From DQG towards DQG+T1+T2, one inequality at a time: triplet PdS, (12e, 8o)

The bond length is set to 2.14 Å. H is the Coulomb Hamiltonian of 12 electrons in the 8 natural orbitals of a ³A₂ CASSCF/def2-SVP (core potential on Pd) solution, with 11 inner orbitals (7 a₁, 2 b₁, 2 b₂) kept full. This finite model is defined by its integrals in double precision, and its lower bounds say nothing about the continuum.

Orbitals (C2v labels; main atomic weights):
1 (a₂): Pd 4dδ
2 (a₁): σ*; Pd 4d 65%, S 3p 16%
3 (a₁): σ; S 3p 68%, Pd 4d 26%
4 (b₁), 5 (b₂): π; Pd 4d 63%, S 3p 37%
6 (b₁), 7 (b₂): π*; S 3p 63%, Pd 4d 36%
8 (a₁): σ*; Pd 5s 56%, S 3p 10%, non-valence 28%

The determinant Φ with occupations |22222110⟩ and unpaired spins up lies at −524.3601 hartree. E is H's lowest triplet eigenvalue, in millihartree (mEh) from there, and −E will be called the correlation energy. Starting from the DQG lower bound, how much does each short violated inequality of type T1 or T2 buy?

Energy bounds are rounded outwards (lower ones down, upper ones up). The gaps and percentages that follow come from the printed numbers.

⟨H⟩ is linear in the one- and two-electron density matrices (the moments), so its minimum under conditions that every state obeys is a lower bound, here certified in interval arithmetic. The minimizing moments are called the optimum. With annihilators a, occupations n = a†a and their total N, ⟨B†B⟩ ≥ 0 for any linear combination B of monomials aa (D), a†a† (Q) or a†a (G). For aaa (T1) or a†aa (T2), the three-electron terms cancel in ⟨B†B + BB†⟩ ≥ 0. With S_z = S = 1, the sum rules are ⟨X(N↑ − 7)⟩ = ⟨X(N↓ − 5)⟩ = ⟨XS₊⟩ = 0 for X = 1 or a†a.

Full CI (99 ³A₂ functions) gives a state Ψ with the leading weights |22222110⟩ 0.884, |22211220⟩ 0.083, |22112211⟩ 0.0097, |22121121⟩ 0.0097, |20222112⟩ 0.0033, |22022112⟩ 0.0024 and occupations 1.999, 1.989, 1.971, 1.903, 1.903, 1.097, 1.097, 0.042. Ψ proves E ≤ −68.3230 and is numerically exact, so a lower bound's gap to that is its own slack. DQG gives E ≥ −71.63, a gap of 4.8% of the correlation energy, and DQG+T1+T2 gives E ≥ −68.4540 (0.19%, in 7.1 s). Each step below finds a few monomials that expose a violation in the last optimum, imposes the condition on all their combinations (a small block of its matrix), and minimizes again. Progress is given as a share of the way from DQG to DQG+T1+T2. Moments are uncertified, and those of the DQG optimum include the occupations 1.998, 1.984, 1.964, 1.898, 1.898, 1.105, 1.105, 0.050.

Step 1. The optimum violates T1 on orbitals 2 [σ*], 3 [σ] and 8 [σ*]. For B = a₈↓a₃↓a₂↓ (braces are anticommutators), {B†, B} = n₂↓n₃↓n₈↓ + (1−n₂↓)(1−n₃↓)(1−n₈↓) = 1 − n₂↓ − n₃↓ − n₈↓ + n₂↓n₃↓ + n₂↓n₈↓ + n₃↓n₈↓ has the mean 0.0006 in Ψ, but −0.0013 in that optimum. Then E ≥ −71.61, up by 0.02, and 0.6% of the way.

Step 2. The optimum violates T2 on orbitals 2 [σ*], 3 [σ] and 8 [σ*]. Take B₁ = a†₈↑a₃↓a₂↓ and B₂ = a†₂↑a₈↓a₃↓.
rounded mean of | Ψ | after step 1
{B₁†, B₁} = n₂↓n₃↓(1−n₈↑) + (1−n₂↓)(1−n₃↓)n₈↑ = n₈↑ + n₂↓n₃↓ − n₂↓n₈↑ − n₃↓n₈↑ | 0.9674 | 0.9619
{B₂†, B₂} = (1−n₂↑)n₃↓n₈↓ + n₂↑(1−n₃↓)(1−n₈↓) | 0.0041 | 0.0040
{B₁†, B₂} = [n₃↓ + (1−n₃↓)]a†₂↑a†₂↓a₈↓a₈↑ = a†₂↑a†₂↓a₈↓a₈↑ | −0.0562 | −0.0712
In the last column the cross term's size exceeds the Cauchy–Schwarz limit √(0.9619×0.0040) = 0.0620. For B = B₁ + 11B₂, ⟨B†B + BB†⟩ = 0.9619 + 121×0.0040 − 22×0.0712 = −0.1205, against 0.2271 in Ψ. Then E ≥ −71.56, up by 0.05, and 2.2% of the way.

Step 3. The optimum violates T2 on orbitals 3 [σ], 4, 5 [π], 6, 7 [π*] and 8 [σ*]. Take B₁ = a†₇↓a₄↓a₃↓, B₂ = a†₇↓a₈↓a₄↓, B₃ = a†₅↓a₆↓a₃↓ and B₄ = a†₅↓a₄↓a₃↓, with {B₂†, B₃} = 0.
rounded mean of | Ψ | after step 2
{B₁†, B₁} = n₃↓n₄↓(1−n₇↓) + (1−n₃↓)(1−n₄↓)n₇↓ = n₇↓ + n₃↓n₄↓ − n₃↓n₇↓ − n₄↓n₇↓ | 0.8911 | 0.8845
{B₂†, B₂} = n₄↓(1−n₇↓)n₈↓ + (1−n₄↓)n₇↓(1−n₈↓) | 0.0914 | 0.0967
{B₃†, B₃} = n₃↓(1−n₅↓)n₆↓ + (1−n₃↓)n₅↓(1−n₆↓) | 0.0875 | 0.0953
{B₄†, B₄} = n₃↓n₄↓(1−n₅↓) + (1−n₃↓)(1−n₄↓)n₅↓ | 0.0107 | 0.0091
{B₁†, B₂} = −[n₄↓(1−n₇↓) − (1−n₄↓)n₇↓]a†₃↓a₈↓ = −(n₄↓ − n₇↓)a†₃↓a₈↓ | −0.0049 | −0.0016
{B₁†, B₃} = −[n₃↓ + (1−n₃↓)]a†₄↓a†₅↓a₇↓a₆↓ = −a†₄↓a†₅↓a₇↓a₆↓ | −0.2732 | −0.2782
{B₁†, B₄} = −[n₃↓n₄↓ − (1−n₃↓)(1−n₄↓)]a†₅↓a₇↓ = (1 − n₃↓ − n₄↓)a†₅↓a₇↓ | −0.0074 | −0.0122
{B₂†, B₄} = −[n₄↓ + (1−n₄↓)]a†₅↓a†₈↓a₇↓a₃↓ = −a†₅↓a†₈↓a₇↓a₃↓ | 0.0230 | 0.0285
{B₃†, B₄} = [n₃↓(1−n₅↓) − (1−n₃↓)n₅↓]a†₆↓a₄↓ = (n₃↓ − n₅↓)a†₆↓a₄↓ | 0.0048 | 0.0103
For B = B₁ + B₂ + 3B₃ − 5B₄, the last column gives ⟨B†B + BB†⟩ = 0.8845 + 0.0967 + 9×0.0953 + 25×0.0091 − 2×0.0016 − 6×0.2782 + 10×0.0122 − 10×0.0285 − 30×0.0103 = −0.0780, against 0.0885 in Ψ. Then E ≥ −71.51, up by 0.05, and 3.8% of the way.

Step 4. The optimum violates T2 on orbitals 5 [π], 7 [π*] and 8 [σ*]. For B = a†₈↓a₇↓a₅↓, {B†, B} = n₅↓n₇↓(1−n₈↓) + (1−n₅↓)(1−n₇↓)n₈↓ = n₈↓ + n₅↓n₇↓ − n₅↓n₈↓ − n₇↓n₈↓ has the mean 0.0010 in Ψ, but −0.0018 in that optimum. Then E ≥ −71.51, with no visible gain.

Step 5. The optimum violates T2 on orbitals 3 [σ], 4, 5 [π], 6 [π*] and 8 [σ*]. Take B₁ = a†₅↓a₆↓a₃↓ and B₂ = a†₅↓a₈↓a₄↓.
rounded mean of | Ψ | after step 4
{B₁†, B₁} = n₃↓(1−n₅↓)n₆↓ + (1−n₃↓)n₅↓(1−n₆↓) = n₅↓ − n₃↓n₅↓ + n₃↓n₆↓ − n₅↓n₆↓ | 0.0875 | 0.0964
{B₂†, B₂} = n₄↓(1−n₅↓)n₈↓ + (1−n₄↓)n₅↓(1−n₈↓) | 0.0107 | 0.0068
{B₁†, B₂} = [(1−n₅↓) + n₅↓]a†₃↓a†₆↓a₈↓a₄↓ = a†₃↓a†₆↓a₈↓a₄↓ | 0.0230 | 0.0278
In the last column the cross term's size exceeds the Cauchy–Schwarz limit √(0.0964×0.0068) = 0.0256. For B = B₁ − 3B₂, ⟨B†B + BB†⟩ = 0.0964 + 9×0.0068 − 6×0.0278 = −0.0092, against 0.0458 in Ψ. Then E ≥ −71.50, up by 0.01, and 4.1% of the way.

Step 6. The optimum violates T2 on orbitals 3 [σ], 4, 5 [π], 6, 7 [π*] and 8 [σ*]. Take B₁ = a†₆↓a₅↓a₃↓, B₂ = a†₆↓a₈↓a₅↓, B₃ = a†₄↓a₇↓a₃↓ and B₄ = a†₄↓a₅↓a₃↓, with {B₂†, B₃} = 0.
rounded mean of | Ψ | after step 5
{B₁†, B₁} = n₃↓n₅↓(1−n₆↓) + (1−n₃↓)(1−n₅↓)n₆↓ = n₆↓ + n₃↓n₅↓ − n₃↓n₆↓ − n₅↓n₆↓ | 0.8911 | 0.8833
{B₂†, B₂} = n₅↓(1−n₆↓)n₈↓ + (1−n₅↓)n₆↓(1−n₈↓) | 0.0914 | 0.0980
{B₃†, B₃} = n₃↓(1−n₄↓)n₇↓ + (1−n₃↓)n₄↓(1−n₇↓) | 0.0875 | 0.0933
{B₄†, B₄} = n₃↓(1−n₄↓)n₅↓ + (1−n₃↓)n₄↓(1−n₅↓) | 0.0107 | 0.0079
{B₁†, B₂} = −[n₅↓(1−n₆↓) − (1−n₅↓)n₆↓]a†₃↓a₈↓ = −(n₅↓ − n₆↓)a†₃↓a₈↓ | −0.0049 | −0.0034
{B₁†, B₃} = −[n₃↓ + (1−n₃↓)]a†₄↓a†₅↓a₇↓a₆↓ = −a†₄↓a†₅↓a₇↓a₆↓ | −0.2732 | −0.2780
{B₁†, B₄} = −[n₃↓n₅↓ − (1−n₃↓)(1−n₅↓)]a†₄↓a₆↓ = (1 − n₃↓ − n₅↓)a†₄↓a₆↓ | 0.0074 | 0.0122
{B₂†, B₄} = −[n₅↓ + (1−n₅↓)]a†₄↓a†₈↓a₆↓a₃↓ = −a†₄↓a†₈↓a₆↓a₃↓ | −0.0230 | −0.0277
{B₃†, B₄} = [n₃↓(1−n₄↓) − (1−n₃↓)n₄↓]a†₇↓a₅↓ = (n₃↓ − n₄↓)a†₇↓a₅↓ | −0.0048 | −0.0089
For B = B₁ + B₂ + 3B₃ + 5B₄, the last column gives ⟨B†B + BB†⟩ = 0.8833 + 0.0980 + 9×0.0933 + 25×0.0079 − 2×0.0034 − 6×0.2780 + 10×0.0122 − 10×0.0277 − 30×0.0089 = −0.0783, against 0.0885 in Ψ. Then E ≥ −71.43, up by 0.07, and 6.3% of the way.

Step 7. The optimum violates T2 on orbitals 2 [σ*], 3 [σ] and 8 [σ*]. Take B₁ = a†₈↑a₈↓a₂↓ and B₂ = a†₈↑a₈↓a₃↓.
rounded mean of | Ψ | after step 6
{B₁†, B₁} = n₂↓(1−n₈↑)n₈↓ + (1−n₂↓)n₈↑(1−n₈↓) = n₈↑ − n₂↓n₈↑ + n₂↓n₈↓ − n₈↑n₈↓ | 0.0108 | 0.0123
{B₂†, B₂} = n₃↓(1−n₈↑)n₈↓ + (1−n₃↓)n₈↑(1−n₈↓) | 0.0021 | −0.0001
{B₁†, B₂} = [(1−n₈↑)n₈↓ − n₈↑(1−n₈↓)]a†₂↓a₃↓ = −(n₈↑ − n₈↓)a†₂↓a₃↓ | 0.0026 | 0.0027
The last column's −0.0001 for B₂ is already impossible, and the cross term makes it worse. For B = B₁ − 3B₂, ⟨B†B + BB†⟩ = 0.0123 − 9×0.0001 − 6×0.0027 = −0.0048, against 0.0141 in Ψ. Then E ≥ −71.42, up by 0.01, and 6.6% of the way.

Step 8. The optimum violates T2 on orbitals 3 [σ], 4, 5 [π], 6, 7 [π*] and 8 [σ*]. Take B₁ = a†₃↑a₇↓a₆↓, B₂ = a†₈↑a₇↓a₆↓, B₃ = a†₃↑a₅↓a₄↓ and B₄ = a†₃↑a₇↓a₄↓, with {B₂†, B₃} = 0.
rounded mean of | Ψ | after step 7
{B₁†, B₁} = (1−n₃↑)n₆↓n₇↓ + n₃↑(1−n₆↓)(1−n₇↓) = n₃↑ − n₃↑n₆↓ − n₃↑n₇↓ + n₆↓n₇↓ | 0.8903 | 0.8828
{B₂†, B₂} = n₆↓n₇↓(1−n₈↑) + (1−n₆↓)(1−n₇↓)n₈↑ | 0.0906 | 0.0972
{B₃†, B₃} = (1−n₃↑)n₄↓n₅↓ + n₃↑(1−n₄↓)(1−n₅↓) | 0.0874 | 0.0941
{B₄†, B₄} = (1−n₃↑)n₄↓n₇↓ + n₃↑(1−n₄↓)(1−n₇↓) | 0.0104 | 0.0089
{B₁†, B₂} = −[n₆↓n₇↓ − (1−n₆↓)(1−n₇↓)]a†₈↑a₃↑ = (1 − n₆↓ − n₇↓)a†₈↑a₃↑ | 0.0182 | 0.0107
{B₁†, B₃} = [(1−n₃↑) + n₃↑]a†₆↓a†₇↓a₅↓a₄↓ = a†₆↓a†₇↓a₅↓a₄↓ | 0.2732 | 0.2784
{B₁†, B₄} = [(1−n₃↑)n₇↓ − n₃↑(1−n₇↓)]a†₆↓a₄↓ = −(n₃↑ − n₇↓)a†₆↓a₄↓ | 0.0082 | 0.0125
{B₂†, B₄} = [n₇↓ + (1−n₇↓)]a†₃↑a†₆↓a₈↑a₄↓ = a†₃↑a†₆↓a₈↑a₄↓ | 0.0231 | 0.0271
{B₃†, B₄} = [(1−n₃↑)n₄↓ − n₃↑(1−n₄↓)]a†₅↓a₇↓ = −(n₃↑ − n₄↓)a†₅↓a₇↓ | 0.0039 | 0.0080
For B = B₁ − 2B₂ − 4B₃ + 7B₄, the last column gives ⟨B†B + BB†⟩ = 0.8828 + 4×0.0972 + 16×0.0941 + 49×0.0089 − 4×0.0107 − 8×0.2784 + 14×0.0125 − 28×0.0271 − 56×0.0080 = −0.0885, against 0.1519 in Ψ. Then E ≥ −71.40, up by 0.02, and 7.2% of the way.

Some later steps, taken in the same way:
step | type | the block's lowest eigenvalue | E ≥ | of the way | gap over −E
10 | T2 | −0.00073 | −71.37 | 8.2% | 4.5%
15 | T1 | −0.0013 | −71.34 | 9.1% | 4.4%
20 | T2 | −0.00051 | −71.33 | 9.4% | 4.4%
30 | T1 | −0.00011 | −71.29 | 11% | 4.3%
40 | T2 | −0.000037 | −71.29 | 11% | 4.3%

At step 10, withdrawing the block of step 1, 2, 3, 4, 5, 6, 7 or 8 would cost under 0.01, 0.04, 0.05, under 0.01, under 0.01, 0.07, under 0.01 or 0.02 mEh. After step 40, the whole matrices still have an eigenvalue of −0.0025 in T1 and −0.0078 in T2.